Quantum bond vibrations in an acyclic C₁₁H₁₃⁻ skeleton

In a Su–Schrieffer–Heeger model without Coulomb terms, 12 π electrons in all, each of spin ½, move on 11 carbon atoms, bonded along 1–2–3–4–5–6–7–8, 5–11, 6–9–10. The one-electron matrix h has −t on each of the 10 bonds, and each t is the coordinate of its own untruncated oscillator, with the potential (t − 1)²/κ and the quantum ω. In units of an unstrained bond's hopping, κ = 0.4 and ω = 0.1. Enclose the ground energy E, counted from the free oscillators' zero-point energy.

Bounds are rounded outwards (lower ones down, upper ones up), and both terms of a bond's energy are rounded so as to lower it. The tables' gaps come from the printed numbers.

At t = 1, det(x + h) = x(x − 1)(x + 1)(x⁸ − 9x⁶ + 25x⁴ − 23x² + 4). The occupied Hückel levels are −2.154, −1.650, −1.188, −1.000, −0.474, 0, which give −12.932. A Lewis structure that doubles 1–2, 3–4, 5–11, 7–8, 9–10, at t = 1.4, gives E ≤ −5·2.4 = −12.

At any geometry the electrons' energy is at least −tr|X| + μ, with X = h − μ, and tr|X| ≤ tr(A + XA⁻¹X)/2 for every matrix A > 0. That is quadratic in the t's, so H lies above a set of softened harmonic oscillators. For μ = 0 and a diagonal A, each atom adds −A/2. A bond gains −ct², with c the mean of 1/A on its two atoms, and its ground energy is −c/(1 − κc) + (ω/2)(√(1 − κc) − 1).
A = 1.8, as in McClelland's bound, gives E ≥ −11·0.9 − 10(0.7143 + 0.006) = −17.103. Better, take A = 1.3 on the four atoms with one bond, 1.8 on the five atoms with two bonds and 2.2 on the two atoms with three bonds:
three bonds of type 1–2: c = 155/234, 1 − κc = 86/117, energy −0.9012 − 0.0072
one bond of type 1–3: c = 175/286, 1 − κc = 108/143, energy −0.8102 − 0.0066
two bonds of type 2–2: c = 5/9, 1 − κc = 7/9, energy −0.7143 − 0.006
three bonds of type 2–3: c = 50/99, 1 − κc = 79/99, energy −0.633 − 0.0054
one bond of type 3–3: c = 5/11, 1 − κc = 9/11, energy −0.5556 − 0.0048
So E ≥ −(4·1.3 + 5·1.8 + 2·2.2)/2 − 3·0.9084 − 1·0.8168 − 2·0.7203 − 3·0.6384 − 1·0.5604 = −16.7582.

From above, relaxing the bonds to t = 1 + κp, with p the bond order, moves the levels to −2.63, −2.09, −1.53, −1.34, −0.70, 0, at an elastic cost of 1.830. From the unrounded levels, that determinant gives E ≤ −14.744, and mixing in states with one phonon and one electron–hole pair gives E ≤ −14.764 (20 ms). The unrounded levels' HOMO–LUMO gap goes from 0.474 to 0.703. The tables give upper minus lower bound relative to the upper bound's gain over Hückel, here 1.832. The choice A = |X|, with μ at the Fermi level, makes the inequality exact at one geometry. At the relaxed one its diagonal is 1.23, 1.72, 1.62, 1.58, 2.00, 1.81, 1.72, 1.21, 1.72, 1.21, 1.10. The first two rows are worked above, and each later bound is a separate certificate with a full matrix A.
A | E ≥ | gap
a number | −17.103 | 128%
by number of bonds | −16.7582 | 109%
|X| with every t ≈ 1.26 | −15.001 | 13%
|X| at the relaxed geometry | −14.854 | 4.9%
optimized (20 ms) | −14.852 | 4.8%

At the relaxed geometry the comparison potential touches the true one and is convex, so for classical nuclei that geometry is the global minimum (to 10⁻⁶ in energy). The optimized A leaves frequencies of 0.69, 0.71, 0.71, 0.72, 0.76, 0.80, 0.86, 0.87, 0.88, 0.89 times ω. Against the determinant it loses 0.108, 2.2% of that in the potential's minimum and 97.8% in zero-point energy, while the phonon admixture gains 0.020. Uncertified:
bonds | Hückel p | relaxed t | mean t in the lower bound
1–2 | 0.88 | 1.36 | 1.36
2–3 | 0.48 | 1.17 | 1.17
3–4 | 0.80 | 1.34 | 1.33
4–5 | 0.44 | 1.16 | 1.16
5–6 | 0.45 | 1.18 | 1.18
5–11 | 0.75 | 1.31 | 1.31
6–7, 6–9 | 0.51 | 1.20 | 1.20
7–8, 9–10 | 0.83 | 1.34 | 1.34

one change | range of relaxed t | E ≥, relaxed A | E ≥, optimized A | E ≤ | gap
ω = 0.03 | as above | −14.777 | −14.777 | −14.750 | 1.5%
ω = 0.3 | as above | −15.074 | −15.054 | −14.800 | 14%
ω = 0.5 | as above | −15.294 | −15.245 | −14.829 | 22%
ω = 1 | as above | −15.844 | −15.687 | −14.887 | 41%
κ = 0.1 | 1.04 to 1.09 | −13.413 | −13.413 | −13.387 | 5.7%
κ = 0.2 | 1.08 to 1.18 | −13.893 | −13.893 | −13.845 | 5.3%
κ = 0.3 | 1.12 to 1.27 | −14.374 | −14.372 | −14.303 | 5.0%
κ = 1.2 | 1.37 to 2.13 | unstable | −18.714 | −18.505 | 3.8%
κ = 1.5 | 1.42 to 2.43 | unstable | −20.180 | −19.929 | 3.6%